An image state outside a metal in a parallel magnetic field

The image charge is 1, and its plane lies β = 3 behind the wall, so v = 0.25/(z + 3). In atomic units H = −½ d²/dz² + V on the continuum z > 0, with a hard wall at 0 and V = −v + 0.0008z², for B = 0.04 and an orbit centred on the wall. Enclose E, the lowest level.

Bounds are rounded outwards (lower ones down, upper ones up), and coefficients so as to lower each tangent and raise the parabola; even an exact value may get a small safety margin. Gaps and percentages come from the printed numbers.

Near 0, v ≈ 1/12 − (1/36)z, and far out v ≈ 0.25/z − 0.75/z². Since V ≥ −0.25/z, the Coulomb level with no nodes, n = 1, gives E ≥ −0.25²/(2·1²) = −1/32. V is convex in 1/z, so it lies above its tangent at z = 4.5, 0.03526 − 0.2359/z. Hence E ≥ 0.03526 − 0.2359²/(2·1²) ≥ 0.00743. V is concave in z², so it lies below the parabola −0.03777 + 0.001079z² that touches at z = 5.8. Its frequency is ω = √0.002158, so E ≤ −0.03777 + 1.5ω ≤ 0.03192.

The positive function ψ = z (z + 43)^(90.3) exp(−2.124z) has
  Hψ/ψ = V − 2.255688 + 0.024/z + 193.8972/(z + 43) − 4031.895/(z + 43)².
Interval arithmetic shows that this exceeds 0.0268 everywhere, so by Barta's theorem E does too.
Some values, each from the unrounded v:
z | z·v | V | tangent | parabola | Hψ/ψ
0.2 | 0.0156 | −0.0781 | −1.14 | −0.0377 | 0.114
0.5 | 0.0357 | −0.0712 | −0.437 | −0.0375 | 0.0477
1 | 0.0625 | −0.0617 | −0.201 | −0.0367 | 0.0308
3 | 0.125 | −0.0345 | −0.0434 | −0.0281 | 0.0276
4 | 0.143 | −0.0229 | −0.0237 | −0.0205 | 0.0277
5 | 0.156 | −0.0113 | −0.0119 | −0.0108 | 0.0274
8 | 0.182 | 0.0285 | 0.00577 | 0.0313 | 0.0276
10 | 0.192 | 0.0608 | 0.0117 | 0.0701 | 0.0306
30 | 0.227 | 0.712 | 0.0274 | 0.933 | 0.357

Temple's E ≥ ⟨H⟩ − variance/(ρ − ⟨H⟩) needs a floor ρ under all but one level. The tangent at z = 6.7, with n = 2, gives 0.0997 − 0.6005²/(2·2²) ≥ 0.0546. Counting nodes in a staircase below V gives ρ = 0.112. The trial φ = z (1 + 0.41z)exp(−0.41z) has Hφ = z (0.25215 − 0.0344605z)exp(−0.41z) + Vφ, so ⟨H⟩ ≈ 0.03602143 − 0.03354950 + 0.02753463 = 0.03000656, the first term being kinetic, with variance 4.65e-4. Subtracting 4.65e-4/0.0820 gives E ≥ 0.0243.

Lehmann's and Ritz's bounds from z (1 + αz)exp(−αz), with a geometric sequence of α chosen afresh in each row. The moments (uncertified) are Ritz's, and the variance is that of the mixture with the highest Temple bound. Gaps are relative to the last ⟨v⟩.
functions | first α | ratio | ⟨z⟩ | ⟨v⟩ | variance | lower | upper | gap/⟨v⟩ | seconds, given the α
1 | 0.41 | – | 5.23 | 0.0336 | 4.7e-4 | 0.0243 | 0.0301 | 0.18 | 0.01
2 | 0.46 | 1.5 | 5.29 | 0.0329 | 1.4e-4 | 0.0268 | 0.0286 | 0.055 | 0.02
3 | 0.54 | 1.3 | 5.22 | 0.0330 | 4.7e-5 | 0.02753 | 0.02803 | 0.015 | 0.02
5 | 0.4 | 1.3 | 5.20 | 0.0330 | 6.3e-6 | 0.027807 | 0.027873 | 0.0020 | 0.2
8 | 0.4 | 1.2 | 5.20 | 0.0330 | 2.3e-7 | 0.0278559 | 0.0278578 | 5.8e-5 | 0.03
12 | 0.3 | 1.2 | 5.20 | 0.0330 | 2.8e-8 | 0.02785720 | 0.02785748 | 8.5e-6 | 0.03
17 | 0.2 | 1.2 | 5.20 | 0.0330 | 4.4e-10 | 0.0278574496 | 0.0278574548 | 1.6e-7 | 0.06

So 0.0278574496 ≤ E ≤ 0.0278574548. Half of the variance comes from z < 5.0 with one function, and from z < 14 with 17. Relative to ⟨v⟩, the earlier lower bounds fall short of the best upper one by 179% (Coulomb), 62% (tangent) and 3.2% (Barta).

Varying B:
B | tangent | parabola | lower | upper
0.014 | −0.01045 | 0.00092 | −0.003113 | −0.003111
0.028 | −0.00147 | 0.01687 | 0.012815 | 0.012816
0.04 | 0.00743 | 0.03192 | 0.027857 | 0.027858
0.056 | 0.02043 | 0.05289 | 0.048885 | 0.048896
0.112 | 0.0694 | 0.13017 | 0.126422 | 0.126424